Onsager's bound for Pa

In atomic units and in the continuum, 91 electrons around a fixed charge 91 have H = Σ (pᵢ²/2 − 91/rᵢ) + Σ 1/rᵢⱼ, with 4095 pairs. Bound the lowest energy E.

Final and intermediate bounds are rounded outwards (lower ones down, upper ones up), with their coefficients rounded in the safe direction. Gaps and percentages come from the printed numbers.

1. Bare shells. The repulsion is positive and can be dropped. The levels −8281/(2n²), with 2n² places each, fill as 2, 8, 18, 32, 31, so E ≥ −(8281/2)·(2 + 8/4 + 18/9 + 32/16 + 31/25) ≥ −38260.

2. Screened shells. Let v = δ/(e^(δr) − 1). Lowering the centrifugal 1/r² to v² + δv makes −91v solvable (Eckart), with levels −(91/n − nδ/2)²/2 for all ℓ < n. Once n²δ ≥ 182 a level counts as 0, which is higher. Their filled sum is at least
S = −(91 − δ/2)² − 4(91/2 − δ)² − 9(91/3 − 3δ/2)² − 16(91/4 − 2δ)² = −33124 + 2730δ − 177δ²/2, if δ ≥ 7.28, which unbinds n = 5 and leaves 31 of the 91 at zero energy.
A cloud with potential Q(1/r − v) turns p²/2 − 91/r into Q/91 of the screened operator plus 1 − Q/91 of the bare one, and each is filled separately.

3. Onsager's inequality. The kernel (1 − e^(−μr))/r < 1/r is positive definite, and completing its square about a potential u(r)/r with u(0) = 0 gives Σ 1/rᵢⱼ ≥ Σ u(rᵢ)/rᵢ − ½∫(u′² + u″²/μ²)dr − 91μ/2. For u = Q(1 − rv) the integral term is Q²(δ + δ³/(5μ²))(15 − π²)/36, and (15 − π²)/36 < 1/7. The best μ/δ is near (4Q²/3185)^(1/3). The rows show the best Q from a scan of integers, and a few others.
Q = 45, μ = 1.4δ: E ≥ (45/91)S − (46/91)·38260 − (2025/7 + 2025/(35·1.4²) + 91·1.4/2)δ ≥ −35730 + 967.4δ − 43.77δ², at least −30390 for δ = 11.
Q = 68, μ = 1.8δ: E ≥ (68/91)S − (23/91)·38260 − (4624/7 + 4624/(35·1.8²) + 91·1.8/2)δ ≥ −34430 + 1256δ − 66.14δ², at least −28470 for δ = 9.5.
Q = 91, μ = 2.2δ: E ≥ S − (8281/7 + 8281/(35·2.2²) + 91·2.2/2)δ ≥ −33130 + 1398δ − 88.5δ², at least −27610 for δ = 7.9.

4. A trial state. For this bound, take the filling 1s² 2p⁶ 2s² 3d¹⁰ 3s² 3p⁶ 4f¹⁴ 4s² 4p⁶ 4d¹⁰ 5g¹⁸ 5s² 5p⁶ 5d⁵, which needn't be the atom's own. Average over determinants and drop exchange. By Newton's theorem each pair repels by at most ⟨1/r⟩ of its later member, so each subshell sees a point charge Z* and can be hydrogenic. Within a nodeless one there is a further factor 1 − C(4n, 2n)/16ⁿ, at most 5/8 for 1s, 0.73 for 2p, 0.78 for 3d, 0.81 for 4f and 0.83 for 5g. Some combination of hydrogenic 3d, 4d and 5d is orthogonal to the 3d and 4d already chosen, and serves as 5d with energy at most −Z*²/50; likewise for 2s, 3s, 3p, 4s, 4p, 4d, 5s and 5p.
1s²: Z* = 91 − 5/16 = 90.6875, energy −2·90.6875²/2 ≤ −8224
2p⁶: Z* = 91 − 2 − 2.5·0.73 = 87.175, energy −6·87.175²/8 ≤ −5699
2s²: Z* = 91 − 8 − 0.5 = 82.5, energy −2·82.5²/8 ≤ −1701
3d¹⁰: Z* = 91 − 10 − 4.5·0.78 = 77.49, energy −10·77.49²/18 ≤ −3335
3s²: Z* = 91 − 20 − 0.5 = 70.5, energy −2·70.5²/18 ≤ −552
3p⁶: Z* = 91 − 22 − 2.5 = 66.5, energy −6·66.5²/18 ≤ −1474
4f¹⁴: Z* = 91 − 28 − 6.5·0.81 = 57.735, energy −14·57.735²/32 ≤ −1458
4s²: Z* = 91 − 42 − 0.5 = 48.5, energy −2·48.5²/32 ≤ −147
4p⁶: Z* = 91 − 44 − 2.5 = 44.5, energy −6·44.5²/32 ≤ −371
4d¹⁰: Z* = 91 − 50 − 4.5 = 36.5, energy −10·36.5²/32 ≤ −416
5g¹⁸: Z* = 91 − 60 − 8.5·0.83 = 23.945, energy −18·23.945²/50 ≤ −206
5s²: Z* = 91 − 78 − 0.5 = 12.5, energy −2·12.5²/50 ≤ −6.2
5p⁶: Z* = 91 − 80 − 2.5 = 8.5, energy −6·8.5²/50 ≤ −8.6
5d⁵: Z* = 91 − 86 − 2 = 3, energy −5·3²/50 = −0.9
The sum is −23598.7, and rounding up, E ≤ −23590.

Result: −27610 ≤ E ≤ −23590. Relative to the trial state's total binding, 23590, the gaps are 62.2% (no repulsion) and 17.0% (Onsager). Screening with Q = 91 closes 72.6% of the first gap.

Uncertified slack: at Q = 91 and δ = 7.9 the true one-particle levels are 1s² −3789, 2s² −707, 2p⁶ −702, 3s² −171, 3p⁶ −166, 3d¹⁰ −156, 4s² −24, 4p⁶ −20, 4d¹⁰ −12, with 45 left near zero. They sum to about −16390, against S ≈ −17080, so step 2 loses 690. A numerical mean field with exchange gives −25007, which is 1417 below the trial bound. That leaves 1913 of the gap 4020 to Onsager's step and that estimate's own error.